Bounds on ground-state correlations in the t–J model on the chain of edge-sharing hexagons at n = 1/4

Spin-½ electrons move on an infinite one-dimensional lattice with sites A, B, C and D in each cell, and the operators c are projected so that no site is doubly occupied. Each cell's bonds, with the far end's cell offset in brackets, are of two types:
  α (legs): A–B, C–D, B–A(1), D–C(1), with t = 1, J = 0.2
  β (rungs): A–C, with t = 1.5, J = 0.45
Coordination numbers are 3 for A and C, and 2 for B and D.

  H = Σ_bonds [−t T_ij + J(S_i·S_j − (1/4) n_i n_j)],

with T_ij = Σ_σ (c†_iσ c_jσ + h.c.), n_i = n_i↑ + n_i↓ and S_i the spin at i. There are n = 1/4 electrons per site, or 1 per cell, and e is the ground-state energy per site. What can be proved about ⟨n(A0) n(C0)⟩ and ⟨T(A0,C0)⟩ and about other local means, in any ground state averaged over the translations and point symmetries of H? Sites are named by position, so B1 is site B of cell 1.

Bounds and proved ranges are rounded outwards (lower ends down, upper ends up). Percentages and ratios come from the printed numbers.

Averaging also over spin rotations changes none of the means bounded here. The state's expectation values (moments) have the given density, and obey four more kinds of constraint. Minimizing and maximizing a mean over all symmetric moments that do so is a semidefinite program, whose dual certifies the range.

Positivity: ⟨O†O⟩ ≥ 0 for every O on one bond, and for all linear combinations of the following. Operators are taken from windows: those of radius 0 to 5, counted in bonds, around the sites A0 B0 hold 2, 5, 10, 14, 18 and 22 sites. The largest supplies c_i. That of radius 2 supplies S_i; n_i; c†_i c_j; c_i c_j; ñ_i c_j; S_i c_j. Here a pair i, j is a bond; ñ_i = n_i − 2/3. Adjoints and all spin components are included. Positivity is also imposed for all O on the sites A0 B0 C0 A1 C1. These involve 773 moments and give e ≥ −0.6285.

Energy: a ground state lies below every trial state. Uncorrelated sites, filled at random, have energy −5/1024. A Fermi sea with one fixed spin direction on each site (a net spin of 0.12 per site) gives e ≤ −0.5693. Matrix-product states of bond dimension 16, 40 and 100 give e ≤ −0.6055, −0.6066 and −0.6067. So the moments' energy is held below −0.6067.

Stationarity: ⟨[H, O]⟩ = 0 for every number-conserving O. A search among O of low degree gave eight independent equations with no new moments, raising the bound to −0.6282. An example follows. We write S_ij = ½ c†_i σ c_j + h.c. (σ being the Pauli matrices).
O = Σ_σ c†_iσ c_jσ − h.c., with i = B1, j = A1, gives after merging equivalent terms
  −2⟨n(A1)⟩ + 2⟨n(B1)⟩ + 1.5⟨T(B1,C1)⟩ − ⟨T(A1,A2)⟩ + ⟨T(B0,B1)⟩ − 0.75⟨n(A1) T(B1,C1)⟩ + 0.1125⟨n(C1) T(A1,B1)⟩ + 3⟨S(A1)·S(B1,C1)⟩ − 0.45⟨S(C1)·S(A1,B1)⟩ − 0.05⟨n(A1) T(B1,A2)⟩ + 0.5⟨n(B1) T(A1,A2)⟩ + 0.2⟨S(A1)·S(B1,A2)⟩ − 2⟨S(B1)·S(A1,A2)⟩ + 0.05⟨n(B0) T(A1,B1)⟩ − 0.5⟨n(A1) T(B0,B1)⟩ − 0.2⟨S(B0)·S(A1,B1)⟩ + 2⟨S(A1)·S(B0,B1)⟩ = 0.
Without stationarity, the moments found at the lowest and highest ⟨n(A0) n(C0)⟩ make it 0.19 and −0.17.

Stability: the state is a ground state of H − μN for some chemical potential μ, so ⟨O†[H − μN, O]⟩ ≥ 0. This is imposed for linear combinations of one-site operators from the window of radius 2. Since μ is unknown, they have to conserve N. For Hermitian O it is the sum rule ⟨[O, [H, O]]⟩ ≥ 0:
  O = n(A0) gives 2⟨T(A0,B0)⟩ + 1.5⟨T(A0,C0)⟩ ≥ 0;
  O = Sᶻ(A0) gives 0.5⟨T(A0,B0)⟩ − (4/15)⟨S(A0)·S(B0)⟩ + 0.375⟨T(A0,C0)⟩ − 0.3⟨S(A0)·S(C0)⟩ ≥ 0.

The table has the proved ranges as constraints are added, and then as some are weakened again.
constraints | ⟨n(A0) n(C0)⟩ | ⟨T(A0,C0)⟩ | seconds
single bonds and energy | 0.000 to 0.181 | 0.244 to 0.928 | <0.1
positivity and energy | 0.000 to 0.077 | 0.426 to 0.795 | 4
+ stationarity | 0.000 to 0.071 | 0.451 to 0.752 | 5
+ stability | 0.000 to 0.071 | 0.451 to 0.752 | 4
all four, with the mean-field ceiling −0.5693 | 0.000 to 0.120 | 0.284 to 0.814 | 4
no energy ceiling | 0.000 to 0.396 | −0.077 to 0.832 | 4
no energy ceiling and no stability | 0.000 to 0.396 | −0.843 to 0.832 | 4
For ⟨n(A0) n(C0)⟩, stationarity narrows the range by 7.8%. With no ceiling it is 5.6 times as wide. For ⟨T(A0,C0)⟩, stationarity narrows the range by 18%. With no ceiling it is 3.0 times as wide, and there stability cuts 46% of the range.

With all constraints, the proved ranges are these, beside uncertified values.
mean | bonds apart | proved range | best trial state | mean field
⟨n(A0)⟩ | 0 | 0.310 to 0.378 | 0.348 | 0.389
⟨n(B0)⟩ | 0 | 0.122 to 0.190 | 0.152 | 0.111
⟨T(A0,C0)⟩ | 1 | 0.451 to 0.752 | 0.650 | 0.777
⟨T(A0,B0)⟩ | 1 | 0.321 to 0.431 | 0.358 | 0.278
⟨T(A0,D0)⟩ | 2 | 0.244 to 0.394 | 0.333 | 0.278
⟨T(A0,A1)⟩ | 2 | 0.107 to 0.404 | 0.227 | −0.069
⟨T(B0,B1)⟩ | 2 | 0.077 to 0.298 | 0.172 | 0.069
⟨S(A0)·S(C0)⟩ | 1 | −0.053 to 0.010 | −0.015 | 0.000
⟨S(A0)·S(B0)⟩ | 1 | −0.025 to 0.008 | −0.010 | 0.006
⟨S(B0)·S(B1)⟩ | 2 | −0.056 to 0.050 | −0.003 | 0.003
⟨S(A0)·S(A1)⟩ | 2 | −0.121 to 0.035 | −0.043 | 0.037
⟨S(A0)·S(D0)⟩ | 2 | −0.045 to 0.011 | −0.020 | 0.006
⟨n(A0) n(C0)⟩ | 1 | 0.000 to 0.071 | 0.020 | 0.000
⟨n(A0) n(B0)⟩ | 1 | 0.005 to 0.040 | 0.023 | 0.024
⟨n(A0) n(A1)⟩ | 2 | 0.045 to 0.165 | 0.114 | 0.150
⟨n(B0) n(B1)⟩ | 2 | 0.000 to 0.067 | 0.017 | 0.011

The sign of the spin correlation is left open for ⟨S(A0)·S(C0)⟩, ⟨S(A0)·S(B0)⟩, ⟨S(B0)·S(B1)⟩, ⟨S(A0)·S(A1)⟩ and ⟨S(A0)·S(D0)⟩. The ranges prove, for instance, ⟨n(A0)⟩ > ⟨n(B0)⟩ and ⟨T(A0,C0)⟩ > ⟨T(A0,B0)⟩. They exclude the mean-field value of 7 of these means. The energy itself is known to 3.6% of the 0.6018 gained over the uncorrelated sites: −0.6282 ≤ e ≤ −0.6067.